Bounding an observable with 2-RDM conditions: two C–H σ bonds and one C–N σ bond of dimethylamine with its C3–H10 bond stretched to 2.80 Å

Dimethylamine (C₂H₇N, SMILES CNC, with its heavy atoms numbered from the left), with its C3–H10 bond stretched from 1.09 to 2.80 Å. Bond lengths in Å: N–C3 1.45; C3–H9 1.10. We keep 6 electrons in 6 localized RHF/cc-pVDZ orbitals, and freeze the other 20. Filled in the mean field: 1 = σ(N–C3), 2 = σ(C3–H9), 3 = σ(C3–H10). Empty: 4 = σ*(C3–H10), 5 = σ*(C3–H9), 6 = σ*(N–C3).

H = Σ h_pq E_pq + ½ Σ (pq|rs)(E_pq E_rs − δ_qr E_ps), where E_pq = a_p†a_q + b_p†b_q, and a and b annihilate up and down electrons. Our bounds are for this finite model, defined by these rounded integrals, with h_pq = h_qp, (pq|rs) = (qp|rs) = (rs|pq) and all others zero. Repulsion integrals under 15 were replaced by their mean field. All energies are in millihartree.
h11 = −2950, h22 = −2776, h33 = −1742, h44 = −2012, h55 = −1876, h66 = −1967, h12 = −128, h13 = −17, h15 = −52, h16 = 200, h23 = −4, h24 = −29, h25 = −276, h26 = 76, h34 = −466, h35 = −54, h36 = 56, h45 = −4, h46 = −8, h56 = 21
(11|11) = 757, (11|22) = 398, (11|33) = 264, (11|44) = 378, (11|55) = 399, (11|66) = 676, (22|22) = 707, (22|33) = 275, (22|44) = 380, (22|55) = 634, (22|66) = 421, (33|33) = 385, (33|44) = 379, (33|55) = 268, (33|66) = 270, (44|44) = 447, (44|55) = 370, (44|66) = 391, (55|55) = 624, (55|66) = 420, (66|66) = 661
(14|14) = 17, (15|15) = 15, (16|16) = 169, (23|23) = 16, (24|24) = 28, (25|25) = 152, (26|26) = 23, (34|34) = 158, (45|45) = 22, (46|46) = 24, (56|56) = 22
(11|12) = 19, (11|16) = 44, (11|25) = 88, (11|26) = −38, (11|34) = 129, (11|36) = −28, (11|45) = −33, (22|15) = 26, (22|16) = −90, (22|23) = −20, (22|25) = 17, (22|34) = 135, (22|35) = 36, (22|46) = 26, (33|16) = −39, (33|23) = 16, (33|24) = 15, (33|25) = 41, (33|34) = −43, (44|16) = −69, (44|25) = 84, (44|34) = 43, (55|15) = 20, (55|16) = −87, (55|23) = −19, (55|34) = 129, (55|35) = 34, (55|46) = 20, (66|16) = 30, (66|25) = 99, (66|26) = −26, (66|34) = 135, (66|36) = −24, (66|45) = −29
(12|26) = −15, (14|46) = −17, (15|56) = −15, (16|25) = −37, (16|34) = −39, (23|24) = 19, (23|25) = 19, (24|45) = 20, (25|34) = 43, (26|56) = 18, (34|35) = 16, (34|45) = −15

We want two-sided bounds on A = m2n4, a charge correlation of σ(C3–H9) and σ*(C3–H10), in the lowest singlet. Which conditions matter for it? The variational 2-RDM (two-electron reduced density matrix) lower bound, or bootstrap, is a semidefinite program. Its unknowns are the one- and two-body moments (expectation values), and it minimizes ⟨H⟩ under conditions that the true state meets. The moments that it finds, the minimizer, need not be those of any state. They can be taken real, and averaged over spin rotations. We start with the sum rules ⟨N⟩ = 6, ⟨E_pq N⟩ = 6⟨E_pq⟩ and ⟨S²⟩ = 0, and with ⟨O†O⟩ ≥ 0 for every O that removes two electrons (the P condition), adds two (Q) or moves one (G). To bound A, we minimize ⟨A⟩ or ⟨−A⟩ instead, with the ceiling ⟨H⟩ ≤ −9478.06, which is just above the energy of the trial state. At each step we try further conditions, going on to larger ones, up to a limit, if none gains much. We shortlist them by their results, and from that list keep the cheapest that narrows the range at least half as much as the best. Tables also give the gain in the energy bound.

For orbital 1, say, α1 = a1†a1, β1 = b1†b1, α1′ = 1 − α1, n1 = E11, m1 = 2 − n1, S1 is its spin, and z1, s1 and d1 project on zero, single and double occupation. A configuration lists the number of electrons in each orbital. We compare with a trial state, here the lowest singlet eigenvector, at −9478.072. Its main configurations, with their weights rounded down, are 222000 80.0%, 220200 15.6%, 221100 1.8%, 202020 0.60%, 022002 0.57%, 220110 0.41%. Numbers are computed in floating point unless they are called proved. Proved bounds are rounded outwards. Unproved energies and gains can be off by 1 in their last digit, as we round them so that they add up. Working uses the printed numbers, an expectation value given without working uses the unrounded moments, and a 0 may be a small number rounded.

The trial state has ⟨A⟩ = 0.0097. Adding λA to H, made Hermitian, would change its energy by λ⟨A⟩ − ½χλ² to second order, with χ = 0.0386 per hartree. So actual states with a small extra energy g can shift ⟨A⟩ by about √(2χg). P, Q and G bound the energy by −9481.093, which is g = 3.033 below the ceiling, and that suggests a range of ±0.0153. Diagonalizing H + λA for all λ shows that actual singlet states within that g shift it by −0.0090 and +0.0235 at most.

Step 1. The range is 0.0000 to 0.0759, a width of 0.0759. We always look at the end that is further from the trial state's value. Here that is the upper end, the minimizer of ⟨−A⟩. We show a few of the moments, rounded, in units of 10⁻⁴. We mostly pick ones that differ a lot from the trial state's, or that A or a test below depends on.
moment | meaning | trial state | minimizer
m1n6 | holes in σ(N–C3) times electrons in σ*(N–C3) | 304 | 351
m2m3 | holes in σ(C3–H9) times holes in σ(C3–H10) | 87 | 692
m2n4 | holes in σ(C3–H9) times electrons in σ*(C3–H10) | 97 | 759
m3n6 | holes in σ(C3–H10) times electrons in σ*(N–C3) | 86 | 230
E32 | an electron from σ(C3–H9) to σ(C3–H10) | 112 | 208
E52² | a pair from σ(C3–H9) to σ*(C3–H9) | −1726 | −2438
E42E43 | electrons from σ(C3–H9) to σ*(C3–H10) and from σ(C3–H10) to σ*(C3–H10) | 255 | 413
Against the trial state, the minimizer changes the terms of H that move no electrons by +20.06. Among the others, it saves most on moving a pair from σ(C3–H9) to σ*(C3–H9) (−10.82).
With K = n4 + n5 + n6 electrons excited, ⟨K(K − 1)⟩/⟨K⟩ would be 1 for double excitations alone. It is 1.02 in the trial state and 1.38 in the minimizer, whose excitations come in larger bunches.

In the first two steps we search separately for broken equations ⟨[H, E_pq]⟩ = 0, and may reserve a numbered test for one of them, even if other kinds of test promise more. To find the other numbered tests, we scan thousands of simple inequalities at the minimizer, and pick a few that it breaks, favouring short ones with a large estimated gain.

(1) An eigenstate's energy doesn't change to first order when σ(C3–H10) is rotated into σ(C3–H9), so ⟨[H, E23]⟩ = 0. We write out the commutator's largest terms, with the moments as plain numbers, and add the others last.
⟨[H, E23]⟩ = ⟨−444 E32 + 32 z3 − 130 E42E43 + 43 E43E53 − 130 E42E34 + 8 m3 + 43 E53E34 + …⟩ = −444(0.0208) + 32(0.169) − 130(0.0413) + 43(−0.0903) − 130(−0.025) + 8(0.3598) + 43(0.0402) + (−0.11) ≈ −5.33, which is impossible.

Erdahl's T2 condition is ⟨O†O + OO†⟩ ≥ 0 for any sum O of products of a creator followed by two annihilators. The three-body terms cancel.
(2) This tests the amplitude for moving a pair from σ(C3–H10) to σ*(C3–H10) with the T2 operators u = b3†a2a4, v = b4†a2a3 and w = b5†a2a3, writing (u,v) for ⟨u†v + vu†⟩.
(u,u) = ⟨α2β3′α4 + α2′β3α4′⟩ = ⟨½ m2 − ¼ m2m3 − ¼ m2n4 + ¼ m3n4 + ⅓ S2·S3 + ⅓ S2·S4 + ⅓ S3·S4⟩ = 1507
(v,v) = ⟨α2α3β4′ + α2′α3′β4⟩ = ⟨1 − ½ m2 − ½ m3 − ½ n4 + ¼ m2m3 + ¼ m2n4 + ¼ m3n4 + ⅓ S2·S3 + ⅓ S2·S4 + ⅓ S3·S4⟩ = 8243
(w,w) = ⟨α2α3β5′ + α2′α3′β5⟩ = ⟨1 − ½ m2 − ½ m3 − ½ n5 + ¼ m2m3 + ¼ m2n5 + ¼ m3n5 + ⅓ S2·S3 + ⅓ S2·S5 + ⅓ S3·S5⟩ = 8306
(u,v) = ⟨−a4†b4†b3a3⟩ = ⟨−½ E43²⟩ = 3616
(u,w) = ⟨−a4†b5†b3a3⟩ = ⟨−½ E43E53⟩ = 452
(v,w) = ⟨−b5†b4 + b5†b4α2′ + b5†b4α3′⟩ = ⟨−½ E54 + ⅓ E54m2 + ⅓ E54m3 − ⅙ E52E24 − ⅙ E53E34⟩ = −7
For O = 18u − 8v − w, (O,O) = 324(1507) + 64(8243) + 8306 − 288(3616) − 36(452) + 16(−7) = −33666, which is impossible. The trial state gives 15857.

(3) An odd number of electrons in σ(N–C3), σ(C3–H10) and σ*(N–C3) leaves a net spin. With Y = m1 + m3 − n6 − 1 and T = S1 + S3 + S6, Y + 2Tz is odd, so its square is at least 1, and averaging over rotations gives 3Y² + 4T² ≥ 3.
⟨Y²⟩ = ⟨1 − m1 − m3 + 3 n6 + 2 z1 + 2 z3 + 2 d6 + 2 m1m3 − 2 m1n6 − 2 m3n6⟩ = 10000 − 188 − 3598 + 3(199) + 2(85) + 2(1690) + 2(88) + 2(140) − 2(351) − 2(230) = 9655
⟨T²⟩ = ⟨¾ s1 + ¾ s3 + ¾ s6 + 2 S1·S3 + 2 S1·S6 + 2 S3·S6⟩ = ¾(18) + ¾(218) + ¾(24) + 2(0) + 2(−8) + 2(−4) = 171
⟨3Y² + 4T² − 3⟩ = 3(9655) + 4(171) − 30000 = −351, which is impossible. The trial state gives 29.6.

T1 is like T2, but for products of three annihilators. Braces limit O to some orbitals. Three sets in braces give the orbitals for each of O's three factors. Doublet or quartet limits O to that spin. The Brillouin conditions are ⟨[H, E_pq]⟩ = 0, which holds in any eigenstate.
A condition's cost is its number of Lagrange multipliers: one for an equation or inequality, and r(r + 1)/2 for each spin block with r rows, which makes 2034 for P, Q and G.
To search for good orbitals for a type of condition, we estimate the gains of many choices for the end that we look at, solve with up to three of the most promising, and list the best for that end. Other candidates may just take the orbitals of a numbered test. In all we solve with 16 conditions, and list 10.
condition | cost | energy gain | least ⟨A⟩ | greatest ⟨A⟩ | width
(3) alone | 1 | 0.000 | 0.0000 | 0.0743 | 0.0743
(2) alone | 1 | 0.000 | 0.0000 | 0.0654 | 0.0654
(1) alone | 1 | 0.000 | 0.0002 | 0.0753 | 0.0751
(2) with any coefficients | 6 | 0.000 | 0.0000 | 0.0653 | 0.0653
Brillouin conditions | 15 | 0.000 | 0.0002 | 0.0748 | 0.0746
(3) for every choice of orbitals | 20 | 0.000 | 0.0000 | 0.0743 | 0.0743
T1 on {2,3,4} | 37 | 0.062 | 0.0000 | 0.0622 | 0.0622
T1 on {2,5}{3,4}{3,4} | 39 | 0.146 | 0.0000 | 0.0617 | 0.0617
T2 on {2}†{3,4}{3,4,5} | 42 | 0.001 | 0.0000 | 0.0688 | 0.0688
doublet T2 on {2,5}†{3,4}{3,4,5} | 136 | 0.201 | 0.0000 | 0.0611 | 0.0611
The Brillouin conditions close 0% of the energy gap, and 2% of the range. We keep (2) alone.

Step 2. We look at the upper end, the minimizer of ⟨−A⟩.
moment | meaning | trial state | minimizer
m2m3 | holes in σ(C3–H9) times holes in σ(C3–H10) | 87 | 558
m2n4 | holes in σ(C3–H9) times electrons in σ*(C3–H10) | 97 | 654
m2n5 | holes in σ(C3–H9) times electrons in σ*(C3–H9) | 332 | 612
E52² | a pair from σ(C3–H9) to σ*(C3–H9) | −1726 | −2240
E43n4 | an electron from σ(C3–H10) to σ*(C3–H10), times electrons in σ*(C3–H10) | −783 | −723
⟨K(K − 1)⟩/⟨K⟩ is 1.31, against 1.02 in the trial state.

(4) This tests the amplitude for moving an electron from σ(C3–H10) to σ*(C3–H10) with the T1 operators u = a2b4a5, v = a2b3a5 and w = a2a4b5.
(u,u) = ⟨α2β4α5 + α2′β4′α5′⟩ = ⟨½ m2 − ¼ m2n4 − ¼ m2n5 + ¼ n4n5 − ⅓ S2·S4 + ⅓ S2·S5 − ⅓ S4·S5⟩ = 14
(v,v) = ⟨α2β3α5 + α2′β3′α5′⟩ = ⟨½ n5 + ¼ m2m3 − ¼ m2n5 − ¼ m3n5 − ⅓ S2·S3 + ⅓ S2·S5 − ⅓ S3·S5⟩ = 28
(w,w) = ⟨α2α4β5 + α2′α4′β5′⟩ = ⟨½ m2 − ¼ m2n4 − ¼ m2n5 + ¼ n4n5 + ⅓ S2·S4 − ⅓ S2·S5 − ⅓ S4·S5⟩ = 24
(u,v) = ⟨−b4†b3α2′ + b4†b3α5⟩ = ⟨−⅓ E43m2 + ⅓ E43n5 + ⅙ E42E23 + ⅙ E53E45⟩ = −31
(u,w) = ⟨−a4†b5†b4a5⟩ = ⟨⅔ S4·S5⟩ = −22
(v,w) = ⟨−a4†b5†b3a5⟩ = ⟨−⅙ E43n5 − ⅓ E53E45⟩ = 10
For O = 3u + 2v + w, (O,O) = 9(14) + 4(28) + 24 + 12(−31) + 6(−22) + 4(10) = −202, which is impossible. The trial state gives 92.

(5) This tests the amplitude for moving an electron from σ(C3–H10) to σ*(C3–H10) with the T2 operators u = b3†a3a4, v = b4†a3a4 and w = b2†a2a3.
(u,u) = ⟨α3β3′α4 + α3′β3α4′⟩ = ⟨½ m3 − z3 + ⅔ S3·S4⟩ = ½(3600) − 1681 + ⅔(−144) = 23
(v,v) = ⟨α3α4β4′ + α3′α4′β4⟩ = ⟨½ n4 − d4 + ⅔ S3·S4⟩ = ½(3590) − 1667 + ⅔(−144) = 32
(w,w) = ⟨α2β2′α3 + α2′β2α3′⟩ = ⟨½ m2 − z2 + ⅔ S2·S3⟩ = ½(370) − 158 + ⅔(−9) = 21
(u,v) = ⟨b4†b3α3′ − b4†b3α4⟩ = ⟨−½ E43n4 + ½ E43m3⟩ = −½(−723) + ½(−809) = −43
(u,w) = ⟨a4†b2†b3a2⟩ = ⟨−⅙ E43m2 + ⅓ E42E23⟩ = −⅙(−38) + ⅓(−97) = −26
(v,w) = ⟨a2†b4†b2a4⟩ = ⟨−⅔ S2·S4⟩ = −⅔(−6) = 4
For O = 4u + 3v + 2w, (O,O) = 16(23) + 9(32) + 4(21) + 24(−43) + 16(−26) + 12(4) = −660, which is impossible. The trial state gives 210.

We can ask that a few orbitals have a positive reduced density matrix, with only the electron numbers and spins that the other orbitals can complete. Its higher moments are new unknowns, shared with any other condition on those orbitals.
We solve with 13 conditions, and list 8.
condition | cost | energy gain | least ⟨A⟩ | greatest ⟨A⟩ | width
(4) alone | 1 | 0.000 | 0.0000 | 0.0640 | 0.0640
(4) with any coefficients | 6 | 0.065 | 0.0000 | 0.0640 | 0.0640
Brillouin conditions | 15 | 0.000 | 0.0002 | 0.0647 | 0.0645
density matrix of {3,4} | 15 | 0.000 | 0.0000 | 0.0647 | 0.0647
quartet T2 on {2,3,4} | 45 | 0.194 | 0.0000 | 0.0613 | 0.0613
(5) for every choice of orbitals | 120 | 0.041 | 0.0000 | 0.0642 | 0.0642
T1 on {2,3}{2,4,5}{3,4,5} | 181 | 0.871 | 0.0001 | 0.0455 | 0.0454
quartet T1 | 210 | 0.205 | 0.0001 | 0.0622 | 0.0621
We keep T1 on {2,3}{2,4,5}{3,4,5}.

Step 3. We look at the upper end, the minimizer of ⟨−A⟩.
moment | meaning | trial state | minimizer
m1m2 | holes in σ(N–C3) times holes in σ(C3–H9) | 12 | 93
m1n6 | holes in σ(N–C3) times electrons in σ*(N–C3) | 304 | 354
m2m3 | holes in σ(C3–H9) times holes in σ(C3–H10) | 87 | 404
m2n4 | holes in σ(C3–H9) times electrons in σ*(C3–H10) | 97 | 455
E52² | a pair from σ(C3–H9) to σ*(C3–H9) | −1726 | −2005
⟨K(K − 1)⟩/⟨K⟩ is 1.23, against 1.02 in the trial state.

(6) This tests the amplitude for moving a pair from σ(N–C3) to σ(C3–H9) with the T2 operators u = b2†a1a6, v = b2†a2a6 and w = b1†a2a6.
(u,u) = ⟨α1β2′α6 + α1′β2α6′⟩ = ⟨½ m1 − ¼ m1m2 − ¼ m1n6 + ¼ m2n6 + ⅓ S1·S2 + ⅓ S1·S6 + ⅓ S2·S6⟩ = ½(195) − ¼(93) − ¼(354) + ¼(89) + ⅓(−1) + ⅓(−7) + ⅓(−2) ≈ 4.7
(v,v) = ⟨α2β2′α6 + α2′β2α6′⟩ = ⟨½ m2 − z2 + ⅔ S2·S6⟩ = ½(284) − 115 + ⅔(−2) ≈ 25.7
(w,w) = ⟨β1′α2α6 + β1α2′α6′⟩ = ⟨½ m2 − ¼ m1m2 + ¼ m1n6 − ¼ m2n6 + ⅓ S1·S2 + ⅓ S1·S6 + ⅓ S2·S6⟩ = ½(284) − ¼(93) + ¼(354) − ¼(89) + ⅓(−1) + ⅓(−7) + ⅓(−2) ≈ 182
(u,v) = ⟨−a2†a1 + a2†a1β2′ + a2†a1α6⟩ = ⟨−½ E21 + ½ m2E21 + ⅙ E21n6 − ⅙ E61E26⟩ = −½(52) + ½(11) + ⅙(23) − ⅙(−16) = −14
(u,w) = ⟨−a2†b2†b1a1⟩ = ⟨−½ E21²⟩ = −½(81) = −40.5
(v,w) = ⟨b2†b1α2′ − b2†b1α6⟩ = ⟨½ m2E21 − ⅓ E21n6 − ⅙ E61E26⟩ = ½(11) − ⅓(23) − ⅙(−16) = 0.5
For O = 5u + 2v + w, (O,O) = 25(4.7) + 4(25.7) + 182 + 20(−14) + 10(−40.5) + 4(0.5) ≈ −281, which is impossible. The trial state gives 153.

(7) This tests the amplitude for moving an electron from σ*(C3–H10) to σ*(N–C3) with the T1 operators u = a1b1a6, v = a2b2a6 and w = a1b1a4.
(u,u) = ⟨α1β1α6 + α1′β1′α6′⟩ = ⟨½ n6 + z1 − ½ m1n6⟩ = ½(202) + 87 − ½(354) = 11
(v,v) = ⟨α2β2α6 + α2′β2′α6′⟩ = ⟨½ n6 + z2 − ½ m2n6⟩ = ½(202) + 115 − ½(89) = 171.5
(w,w) = ⟨α1β1α4 + α1′β1′α4′⟩ = ⟨½ n4 + z1 − ½ m1n4⟩ = ½(3716) + 87 − ½(156) = 1867
(u,v) = ⟨a2†b2†b1a1⟩ = ⟨½ E21²⟩ = ½(81) = 40.5
(u,w) = ⟨a6†a4 − a6†a4α1′ − a6†a4β1′⟩ = ⟨½ E64 − ½ E64m1⟩ = ½(−240) − ½(6) = −123
(v,w) = 0
For O = 15u − 3v + w, (O,O) = 225(11) + 9(171.5) + 1867 − 90(40.5) + 30(−123) − 6(0) = −1449.5, which is impossible. The trial state gives 988.

A triangle inequality says that the probabilities of an occupation pattern on three spin orbitals and of its opposite have a nonnegative sum.
We solve with 26 conditions, and list 10. From a long list like this one we also drop some at random, but never the best of all for that end.
condition | cost | energy gain | least ⟨A⟩ | greatest ⟨A⟩ | width
(7) alone | 1 | 0.124 | 0.0001 | 0.0446 | 0.0445
(6) with any coefficients | 6 | 0.032 | 0.0001 | 0.0450 | 0.0449
Brillouin conditions | 15 | 0.012 | 0.0004 | 0.0445 | 0.0441
density matrix of {1,2,6} | 105 | 0.215 | 0.0001 | 0.0434 | 0.0433
density matrix of {1,4,6} | 105 | 0.256 | 0.0001 | 0.0422 | 0.0421
T1 on {1,2,4,6} | 220 | 0.504 | 0.0002 | 0.0413 | 0.0411
all triangle inequalities | 440 | 0.000 | 0.0001 | 0.0455 | 0.0454
quartet T2 on {2,3,4,5}†{2,4,5,6}{3,4,5,6} | 820 | 0.267 | 0.0001 | 0.0407 | 0.0406
T1 on {3,6}{1,4,5}{1,2,4,6} | 823 | 0.558 | 0.0003 | 0.0397 | 0.0394
density matrix of {1,2,4,6} | 860 | 0.926 | 0.0005 | 0.0337 | 0.0332
We keep the density matrix of {1,2,4,6}.

Step 4. We look at the upper end, the minimizer of ⟨−A⟩.
moment | meaning | trial state | minimizer
m2m3 | holes in σ(C3–H9) times holes in σ(C3–H10) | 87 | 313
m2n4 | holes in σ(C3–H9) times electrons in σ*(C3–H10) | 97 | 337
m2n5 | holes in σ(C3–H9) times electrons in σ*(C3–H9) | 332 | 425
n5n6 | electrons in σ*(C3–H9) times electrons in σ*(N–C3) | 12 | 50
E52² | a pair from σ(C3–H9) to σ*(C3–H9) | −1726 | −1922

(8) This tests the amplitude for moving an electron from σ*(C3–H10) to σ*(C3–H9) with the T2 operators u = a6†a2a5, v = b5†a2b6 and w = a6†a2a4.
(u,u) = ⟨α2α5α6′ + α2′α5′α6⟩ = ⟨½ n5 − ¼ m2n5 + ¼ m2n6 − ¼ n5n6 + ⅓ S2·S5 − ⅓ S2·S6 − ⅓ S5·S6⟩ = 21
(v,v) = ⟨α2β5′β6 + α2′β5β6′⟩ = ⟨½ n6 + ¼ m2n5 − ¼ m2n6 − ¼ n5n6 + ⅓ S2·S5 − ⅓ S2·S6 − ⅓ S5·S6⟩ = 172
(w,w) = ⟨α2α4α6′ + α2′α4′α6⟩ = ⟨½ n4 − ¼ m2n4 + ¼ m2n6 − ¼ n4n6 + ⅓ S2·S4 − ⅓ S2·S6 − ⅓ S4·S6⟩ = 1717
(u,v) = ⟨a6†b6†b5a5⟩ = ⟨½ E65²⟩ = 22
(u,w) = ⟨a5†a4 − a5†a4α2′ − a5†a4α6⟩ = ⟨½ E54 − ⅙ E54m2 − ⅙ E54n6 − ⅙ E52E24 + ⅙ E64E56⟩ = 203
(v,w) = ⟨a6†b6†b5a4⟩ = ⟨½ E64E65⟩ = −3
For O = 8u − v − w, (O,O) = 64(21) + 172 + 1717 − 16(22) − 16(203) + 2(−3) = −373, which is impossible. The trial state gives 151.

T2′ extends T2 by letting each of its two squares add its own single annihilators, on any of the same orbitals, to O.
We solve with 33 conditions, and list 10.
condition | cost | energy gain | least ⟨A⟩ | greatest ⟨A⟩ | width
(8) alone | 1 | 0.015 | 0.0005 | 0.0335 | 0.0330
(8) with any coefficients | 6 | 0.016 | 0.0005 | 0.0335 | 0.0330
Brillouin conditions | 15 | 0.024 | 0.0009 | 0.0324 | 0.0315
quartet T1 | 210 | 0.113 | 0.0006 | 0.0320 | 0.0314
all triangle inequalities | 440 | 0.000 | 0.0005 | 0.0337 | 0.0332
density matrix of {2,3,4,5} | 860 | 0.292 | 0.0019 | 0.0243 | 0.0224
T1 on {1,2,3,4,5} | 875 | 0.353 | 0.0008 | 0.0283 | 0.0275
T2′ on {3,4,6}†{1,6}{1,3,4,6} | 1110 | 0.064 | 0.0006 | 0.0330 | 0.0324
quartet T2 on {1,3,4,6}†{1,3,4,5,6}{2,3,4,5,6} | 1830 | 0.407 | 0.0010 | 0.0279 | 0.0269
all of T1 | 2695 | 0.719 | 0.0013 | 0.0226 | 0.0213
We keep the density matrix of {2,3,4,5}.

Step 5. We look at the upper end, the minimizer of ⟨−A⟩.
moment | meaning | trial state | minimizer
n4 | electrons in σ*(C3–H10) | 3474 | 3635
m2n4 | holes in σ(C3–H9) times electrons in σ*(C3–H10) | 97 | 243
m2n5 | holes in σ(C3–H9) times electrons in σ*(C3–H9) | 332 | 418
E52² | a pair from σ(C3–H9) to σ*(C3–H9) | −1726 | −1878
E64n5 | an electron from σ*(C3–H10) to σ*(N–C3), times electrons in σ*(C3–H9) | −7 | −48

(9) This tests the amplitude for moving an electron from σ*(C3–H10) to σ*(C3–H9) with the T2 operators u = b6†a2a5, v = b4†a2a5 and w = b6†a2a4.
(u,u) = ⟨α2α5β6′ + α2′α5′β6⟩ = ⟨½ n5 − ¼ m2n5 + ¼ m2n6 − ¼ n5n6 + ⅓ S2·S5 + ⅓ S2·S6 + ⅓ S5·S6⟩ = 21
(v,v) = ⟨α2β4′α5 + α2′β4α5′⟩ = ⟨½ n5 + ¼ m2n4 − ¼ m2n5 − ¼ n4n5 + ⅓ S2·S4 + ⅓ S2·S5 + ⅓ S4·S5⟩ = 15
(w,w) = ⟨α2α4β6′ + α2′α4′β6⟩ = ⟨½ n4 − ¼ m2n4 + ¼ m2n6 − ¼ n4n6 + ⅓ S2·S4 + ⅓ S2·S6 + ⅓ S4·S6⟩ = 1738
(u,v) = ⟨b6†b4α2′ − b6†b4α5⟩ = ⟨⅓ E64m2 − ⅓ E64n5 − ⅙ E62E24 − ⅙ E54E65⟩ = 12
(u,w) = ⟨a5†a4 − a5†a4α2′ − a5†a4β6⟩ = ⟨½ E54 − ⅙ E54m2 − ⅓ E54n6 − ⅙ E52E24 − ⅙ E64E56⟩ = 204
(v,w) = ⟨−a5†b6†b4a4⟩ = ⟨−½ E54E64⟩ = 33
For O = 10u − 4v − w, (O,O) = 100(21) + 16(15) + 1738 − 80(12) − 20(204) + 8(33) = −698, which is impossible. The trial state gives 382.

We solve with 24 conditions, and list 10.
condition | cost | energy gain | least ⟨A⟩ | greatest ⟨A⟩ | width
(9) alone | 1 | 0.008 | 0.0019 | 0.0242 | 0.0223
(9) with any coefficients | 6 | 0.009 | 0.0019 | 0.0242 | 0.0223
Brillouin conditions | 15 | 0.023 | 0.0023 | 0.0230 | 0.0207
T2′ on {3,6}†{1}{3,4,6} | 231 | 0.022 | 0.0020 | 0.0241 | 0.0221
T2′ on {1,3,6} | 606 | 0.017 | 0.0020 | 0.0243 | 0.0223
T1 on {1,2,3,4,6} | 875 | 0.188 | 0.0023 | 0.0224 | 0.0201
T1 on {1,4,6}{1,3,5,6}{2,3,4,5,6} | 1901 | 0.294 | 0.0028 | 0.0208 | 0.0180
T2′ on {2,3,4,6}†{1,6}{1,3,4,6} | 1921 | 0.105 | 0.0021 | 0.0233 | 0.0212
all of T1 | 2695 | 0.455 | 0.0034 | 0.0187 | 0.0153
quartet T2 on {1,2,3,4,6}†{1,3,4,5,6}{2,3,4,5,6} | 2850 | 0.367 | 0.0030 | 0.0197 | 0.0167
We keep T1 on {1,4,6}{1,3,5,6}{2,3,4,5,6}.

Step 6. We look at the upper end, the minimizer of ⟨−A⟩.
moment | meaning | trial state | minimizer
n4 | electrons in σ*(C3–H10) | 3474 | 3603
m2m3 | holes in σ(C3–H9) times holes in σ(C3–H10) | 87 | 180
m2n4 | holes in σ(C3–H9) times electrons in σ*(C3–H10) | 97 | 208
E43² | a pair from σ(C3–H10) to σ*(C3–H10) | −7211 | −7275
E52² | a pair from σ(C3–H9) to σ*(C3–H9) | −1726 | −1854

We solve with 25 conditions, and list 10.
condition | cost | energy gain | least ⟨A⟩ | greatest ⟨A⟩ | width
Brillouin conditions | 15 | 0.003 | 0.0032 | 0.0200 | 0.0168
quartet T2 on {1,2,4,5} | 300 | 0.012 | 0.0028 | 0.0207 | 0.0179
T2 on {1,2,4,5}†{2,5}{4,5} | 484 | 0.009 | 0.0028 | 0.0207 | 0.0179
density matrix of {1,2,4,5} | 860 | 0.145 | 0.0034 | 0.0181 | 0.0147
T1 on {1,2,3,4,5} | 875 | 0.058 | 0.0030 | 0.0200 | 0.0170
quartet T2 on {1,2,3,4,5} | 1275 | 0.040 | 0.0030 | 0.0203 | 0.0173
all of T1 | 2695 | 0.161 | 0.0034 | 0.0187 | 0.0153
quartet T2 | 4095 | 0.138 | 0.0032 | 0.0189 | 0.0157
T2′ on {1,2,3,4,5,6}†{2,5}{1,2,3,6} | 6156 | 0.057 | 0.0031 | 0.0199 | 0.0168
T2 on {2,3,4,5,6}†{1,3,4,5,6}{1,2,3,4,5,6} | 18250 | 0.337 | 0.0042 | 0.0175 | 0.0133
We keep the density matrix of {1,2,4,5}.

For comparison, we add whole conditions to P, Q and G in place of ours.
condition | cost | energy gap | width | width with the Brillouin conditions too
all of T1 | 2695 | 0.542 | 0.0222 | 0.0214
all of T2′ | 30201 | 0.058 | 0.0057 | 0.0054

For the conditions that we kept, the Lagrange multipliers write A and −A as constants plus terms with nonnegative expectation values (sum-of-squares certificates, too long to print). Rounding them and the trial state, checking in exact arithmetic and rounding the result outwards proves 0.0033 ≤ ⟨A⟩ ≤ 0.0182.